Lattice gas on the Shastry–Sutherland lattice, with V₁, V₂, V₃, W₁ and W₂

The infinite Shastry–Sutherland lattice has sites (1,−2), (−2,−1), (2,1), (−1,2), repeated with periods (6,0) and (0,6), with metric R² = x² + y². Each site has an occupation n = 0 or 1, and H = Σ V nᵢnⱼ + Σ W nᵢnⱼnₖ, counting each pair once, with couplings labelled by symmetry class. W₁ acts on every image of the triangle (2,1), (−1,2), (1,4) (1 per site). W₂ acts on every image of the right triangle (1,−2), (2,1), (−1,2) (2 per site).

class | R² | example | pairs per site
1 | 8 | (4,−1) to (2,1) | 1/2
2 | 10 | (2,1) to (−1,2) | 2
3 | 20 | (−2,−1) to (2,1) | 1

Bound the least energy per site E₀ at each density θ from 0 to 1, for (V₁, V₂, V₃, W₁, W₂) = (10, 8, −5, 4, 2), (4, 2, 1, 2, −1), (6, 4, 1, −2, −1), (10, 10, 2, 1, −5) and (4, 1, −2, −1, 1).

With spatial averages θ = ⟨n⟩, P = ⟨nᵢnⱼ⟩ and T = ⟨nᵢnⱼnₖ⟩, the energy per site is E = (1/2)V₁P₁ + 2V₂P₂ + V₃P₃ + W₁T₁ + 2W₂T₂. An inequality that holds in every state of a small cluster can be averaged over all the cluster's symmetry images. That makes it a linear constraint on these moments in any configuration, periodic or not. Below, a, b, c, … are the values on a cluster's sites, in order, and brackets give the classes of their pairs. Coexisting domains of two structures attain the chord between their points (θ, E). Kanamori's method proves a chord to be E₀ by writing E minus the chord as a sum of nonnegative terms.

For (10, 8, −5, 4, 2), E = 5P₁ + 16P₂ − 5P₃ + 4T₁ + 4T₂. A search of periodic cells suggests these structures, with moments (θ, P₁, P₂, P₃, T₁, T₂):
I: the empty lattice; (0, 0, 0, 0, 0, 0); E = 0
II: particles only where x + y ≡ 1, 11 mod 12 (8-site cell); (1/4, 0, 0, 1/4, 0, 0); E = −5/4
III: particles only where x ≡ 1 mod 2 (4-site cell); (1/2, 1/2, 0, 1/2, 0, 0); E = 0
IV: vacancies only where y ≡ 1, 5 mod 9 (12-site cell); (2/3, 1/3, 1/3, 1/2, 0, 1/6); E = 31/6
V: vacancies only where x + y ≡ 1, 11 mod 12 (8-site cell); (3/4, 1/2, 1/2, 3/4, 1/4, 1/2); E = 39/4
VI: the full lattice; (1, 1, 1, 1, 1, 1); E = 24

On the pair a (−2,−1), b (2,1) [in class 3], L₁ = ⟨b(1−a)⟩ = θ − P₃ ≥ 0.
Chord I–II is exact, as E + 5θ = 5L₁ + 5P₁ + 16P₂ + 4T₁ + 4T₂ ≥ 0.
On the 5-site cluster a (1,−2), b (−4,1), c (2,1), d (−1,2), e (1,4) [de in class 1; ac, bd, cd, ce in 2; ad in 3; ab, be in a further class 5, with R² = 34; ae, bc in a further class 6, with R² = 36], the integer N = b+c+2d+e−a has ⟨N⟩ = 4θ and ⟨N²⟩ = 8θ + 4P₁ + 8P₂ − 4P₃, so (N−1)(N−2) ≥ 0 gives L₂ = 1 − 2θ + 2P₁ + 4P₂ − 2P₃ ≥ 0.
Chord II–III is exact, as E − (5θ − 5/2) = (5/2)L₂ + 6P₂ + 4T₁ + 4T₂ ≥ 0.
On (2,1), (−1,2) [in class 2], L₃ = ⟨(1−a)(1−b)⟩ = 1 − 2θ + P₂ ≥ 0.
On (2,1), (−1,2), (1,4) [bc in 1; ab, ac in 2], (a+b+c−1)(a+b+c−2) ≥ 0 gives L₄ = 1 − 3θ + P₁ + 2P₂ ≥ 0.
On (1,−2), (2,1), (−1,2) [ab in 2; ac in 3; abc in T₂], L₅ = ⟨a(1−b)(1−c)⟩ = θ − P₂ − P₃ + T₂ ≥ 0.
On the sites of L₂, N = b+c+2d+e−a has ⟨N⟩ = 4θ and ⟨N²⟩ = 8θ + 4P₁ + 8P₂ − 4P₃, so (N−2)(N−3) ≥ 0 gives L₆ = 3 − 6θ + 2P₁ + 4P₂ − 2P₃ ≥ 0.
Chord III–IV is exact, as E − (31θ − 31/2) = 10L₃ + 4L₄ + 4L₅ + (1/2)L₆ + 4T₁ ≥ 0.
On (4,−1), (2,1) [in class 1], L₇ = ⟨(1−a)(1−b)⟩ = 1 − 2θ + P₁ ≥ 0.
On (2,1), (−1,2), (1,4) [ab, ac in class 2; abc in T₁], L₈ = ⟨a(1−b)(1−c)⟩ = θ − 2P₂ + T₁ ≥ 0.
Chord IV–V is exact, as E − (55θ − 63/2) = 26L₃ + 4L₅ + (1/2)L₆ + 4L₇ + 4L₈ ≥ 0.
Chord V–VI is exact, as E − (57θ − 33) = L₁ + 28L₃ + 4L₅ + 5L₇ + 4L₈ ≥ 0.

So at chemical potential μ the ground state has θ = 1/4 for −5 < μ < 5, θ = 1/2 for 5 < μ < 31, θ = 2/3 for 31 < μ < 55 and θ = 3/4 for 55 < μ < 57. A linear program at fixed θ also bounds E₀, starting from the range that the one-site moment leaves each term alone (Fréchet's inequalities). The table gives its bound at the θ of II, III, IV and V as larger clusters are admitted, and the worst gap there, relative to the 5 by which III beats a random arrangement with the same θ, which has E = 5.

θ | 1/4 | 1/2 | 2/3 | 3/4 | gap
each term alone (Fréchet) | −5/4 | −5/2 | 11/3 | 35/4 | 50%
plus L on ≤ 3 sites | −5/4 | 0 | 5 | 39/4 | 3.3%
plus L on ≤ 5 sites | −5/4 | 0 | 31/6 | 39/4 | 0

For (4, 2, 1, 2, −1), E = 2P₁ + 4P₂ + P₃ + 2T₁ − 2T₂. The candidates are:
I: θ = 0, E = 0
VII: particles only where x − y ≡ 1 mod 3 (4-site cell); (1/4, 0, 0, 0, 0, 0); E = 0
VIII: particles only where y ≡ 1, 5 mod 9 (12-site cell); (1/3, 0, 0, 1/6, 0, 0); E = 1/6
IX: particles only at (1,−8), (4,−7), (1,−2), (−2,−1), (−10,1), (2,1), (−7,2), (−1,2), with periods (6,6), (12,−12) (16-site cell); (1/2, 0, 1/4, 3/8, 0, 1/4); E = 7/8
X: vacancies only where 2x − y ≡ 0, 1, 3, 4 mod 10 (20-site cell); (3/5, 1/5, 3/10, 2/5, 0, 1/5); E = 8/5
IV: θ = 2/3, E = 13/6
V: θ = 3/4, E = 13/4
VI: θ = 1, E = 7

On (1,−2), (2,1), (−1,2) [ab in class 2; abc in T₂], L₉ = ⟨ab(1−c)⟩ = P₂ − T₂ ≥ 0.
Chord I–VII is exact, as E = 2L₉ + 2P₁ + 2P₂ + P₃ + 2T₁ ≥ 0.
On the square a (1,−2), b (−2,−1), c (2,1), d (−1,2), add these lines, whose means follow the arrows:
  −4(a + b + c + d) → −16θ
  4(ab + ac + bd + cd) → 16P₂
  4(ad + bc) → 8P₃
  −3(abc + abd + acd + bcd) → −12T₂
Over 2⁴ states the least sum is −4, so L₁₀ = 1 − 4θ + 4P₂ + 2P₃ − 3T₂ ≥ 0.
Chord VII–VIII is exact, as E − (2θ − 1/2) = (1/2)L₉ + (1/2)L₁₀ + 2P₁ + (3/2)P₂ + 2T₁ ≥ 0.
Chord VIII–IX is exact, as E − ((17/4)θ − 5/4) = (3/4)L₄ + (1/2)L₉ + (1/2)L₁₀ + (5/4)P₁ + 2T₁ ≥ 0.
On a (1,−2), b (4,−1), c (2,1), d (−1,2), e (1,4), add:
  d − (b + e) → −θ
  be − bd → 0, in class 5
  2abc + cde → 3T₁
  −2acd → −2T₂
Over 2⁵ states the least sum is −1, so L₁₁ = 1 − θ + 3T₁ − 2T₂ ≥ 0.
Chord IX–X is exact, as E − ((29/4)θ − 11/4) = L₄ + L₇ + (1/2)L₁₀ + (1/4)L₁₁ + (5/4)T₁ ≥ 0.
On (1,−2), (2,1), (−1,2) [ab, bc in 2; ac in 3; abc in T₂], L₁₂ = ⟨(1−a)(1−b)(1−c)⟩ = 1 − 3θ + 2P₂ + P₃ − T₂ ≥ 0.
Chord X–IV is exact, as E − ((17/2)θ − 7/2) = L₄ + L₇ + (1/2)L₁₁ + L₁₂ + (1/2)T₁ ≥ 0.
Chord IV–V is exact, as E − (13θ − 13/2) = 3L₃ + 2L₇ + (1/2)L₈ + (1/2)L₁₁ + L₁₂ ≥ 0.
Chord V–VI is exact, as E − (15θ − 8) = (1/3)L₁ + (16/3)L₃ + 2L₇ + 2L₈ + (2/3)L₁₀ ≥ 0.
So θ = 1/4 for 0 < μ < 2, θ = 1/3 for 2 < μ < 17/4, θ = 1/2 for 17/4 < μ < 29/4, θ = 3/5 for 29/4 < μ < 17/2, θ = 2/3 for 17/2 < μ < 13 and θ = 3/4 for 13 < μ < 15. At θ = 2/3 the linear program's bound, with Fréchet's inequalities always kept, drops from 13/6 to 25/12 without L₁₂. No other single L matters there.

For (6, 4, 1, −2, −1), E = 3P₁ + 8P₂ + P₃ − 2T₁ − 2T₂. The candidates are:
I: θ = 0, E = 0
VII: θ = 1/4, E = 0
VIII: θ = 1/3, E = 1/6
IX: θ = 1/2, E = 15/8
X: θ = 3/5, E = 3
V: θ = 3/4, E = 19/4
VI: θ = 1, E = 8

On (2,1), (−1,2), (1,4) [bc in class 1; abc in T₁], L₁₃ = ⟨bc(1−a)⟩ = P₁ − T₁ ≥ 0.
Chord I–VII is exact, as E = 2L₉ + 2L₁₃ + P₁ + 6P₂ + P₃ ≥ 0.
Chord VII–VIII is exact, as E − (2θ − 1/2) = (1/2)L₉ + (1/2)L₁₀ + 2L₁₃ + P₁ + (11/2)P₂ ≥ 0.
On (2,1), (−1,2), (1,4) [bc in 1; ab, ac in 2; abc in T₁], L₁₄ = ⟨(1−a)(1−b)(1−c)⟩ = 1 − 3θ + P₁ + 2P₂ − T₁ ≥ 0.
Chord VIII–IX is exact, as E − ((41/4)θ − 13/4) = L₄ + (1/2)L₉ + (1/2)L₁₀ + (1/4)L₁₃ + (7/4)L₁₄ ≥ 0.
Chord IX–X is exact, as E − ((45/4)θ − 15/4) = (1/4)L₄ + (1/2)L₁₀ + (1/4)L₁₁ + (11/4)L₁₄ ≥ 0.
Chord X–V is exact, as E − ((35/3)θ − 4) = (1/3)L₁₀ + (1/3)L₁₁ + (1/3)L₁₂ + 3L₁₄ ≥ 0.
Chord V–VI is exact, as E − (13θ − 5) = (3/2)L₃ + L₇ + (1/2)L₉ + (1/2)L₁₀ + 2L₁₄ ≥ 0.
So θ = 1/4 for 0 < μ < 2, θ = 1/3 for 2 < μ < 41/4, θ = 1/2 for 41/4 < μ < 45/4, θ = 3/5 for 45/4 < μ < 35/3 and θ = 3/4 for 35/3 < μ < 13. At θ = 1/3 the linear program's bound drops from 1/6 to 0 without L₁₀. No other single L matters there.

For (10, 10, 2, 1, −5), E = 5P₁ + 20P₂ + 2P₃ + T₁ − 10T₂. The candidates are:
I: θ = 0, E = 0
VII: θ = 1/4, E = 0
VIII: θ = 1/3, E = 1/3
IX: θ = 1/2, E = 13/4
V: θ = 3/4, E = 37/4
VI: θ = 1, E = 18

Chord I–VII is exact, as E = 10L₉ + 5P₁ + 10P₂ + 2P₃ + T₁ ≥ 0.
Chord VII–VIII is exact, as E − (4θ − 1) = 7L₉ + L₁₀ + 5P₁ + 9P₂ + T₁ ≥ 0.
Chord VIII–IX is exact, as E − ((35/2)θ − 11/2) = (9/2)L₄ + 7L₉ + L₁₀ + (1/2)P₁ + T₁ ≥ 0.
On a (1,−2), b (4,−1), c (2,1), d (−1,2), e (5,2), f (1,4), add:
  c → θ
  −bc → −P₁
  abc + bce + cdf → 3T₁
  −(acd + cef) → −2T₂
Over 2⁶ states the least sum is 0, so L₁₅ = θ − P₁ + 3T₁ − 2T₂ ≥ 0.
Chord IX–V is exact, as E − (24θ − 35/4) = (3/2)L₉ + L₁₀ + (1/2)L₁₁ + (29/4)L₁₄ + (9/4)L₁₅ ≥ 0.
Chord V–VI is exact, as E − (35θ − 17) = 11L₃ + 5L₇ + L₈ + 7L₉ + L₁₀ ≥ 0.
So θ = 1/4 for 0 < μ < 4, θ = 1/3 for 4 < μ < 35/2, θ = 1/2 for 35/2 < μ < 24 and θ = 3/4 for 24 < μ < 35. At θ = 1/2 the linear program's bound drops from 13/4 to 19/6 without L₉ and 3 without L₁₀. No other single L matters there.

For (4, 1, −2, −1, 1), E = 2P₁ + 2P₂ − 2P₃ − T₁ + 2T₂. The candidates are:
I: θ = 0, E = 0
II: θ = 1/4, E = −1/2
III: θ = 1/2, E = 0
IV: θ = 2/3, E = 2/3
VI: θ = 1, E = 3

Chord I–II is exact, as E + 2θ = 2L₁ + L₁₃ + P₁ + 2P₂ + 2T₂ ≥ 0.
On the sites of L₁₅, add:
  −(b + c) → −2θ
  bc + df → 2P₁
  ab + be → 2P₂
  −(ad + ef) → −2P₃
  −(abc + bce + cdf) → −3T₁
  acd + cef → 2T₂
Over 2⁶ states the least sum is −1, so L₁₆ = 1 − 2θ + 2P₁ + 2P₂ − 2P₃ − 3T₁ + 2T₂ ≥ 0.
Chord II–III is exact, as E − (2θ − 1) = L₁₆ + 2T₁ ≥ 0.
Chord III–IV is exact, as E − (4θ − 2) = L₄ + 2L₅ + L₁₄ ≥ 0.
Chord IV–VI is exact, as E − (7θ − 4) = 2L₃ + 2L₅ + L₇ + L₁₄ ≥ 0.
So θ = 1/4 for −2 < μ < 2, θ = 1/2 for 2 < μ < 4 and θ = 2/3 for 4 < μ < 7.

The searches whose results were kept took 0.7 s.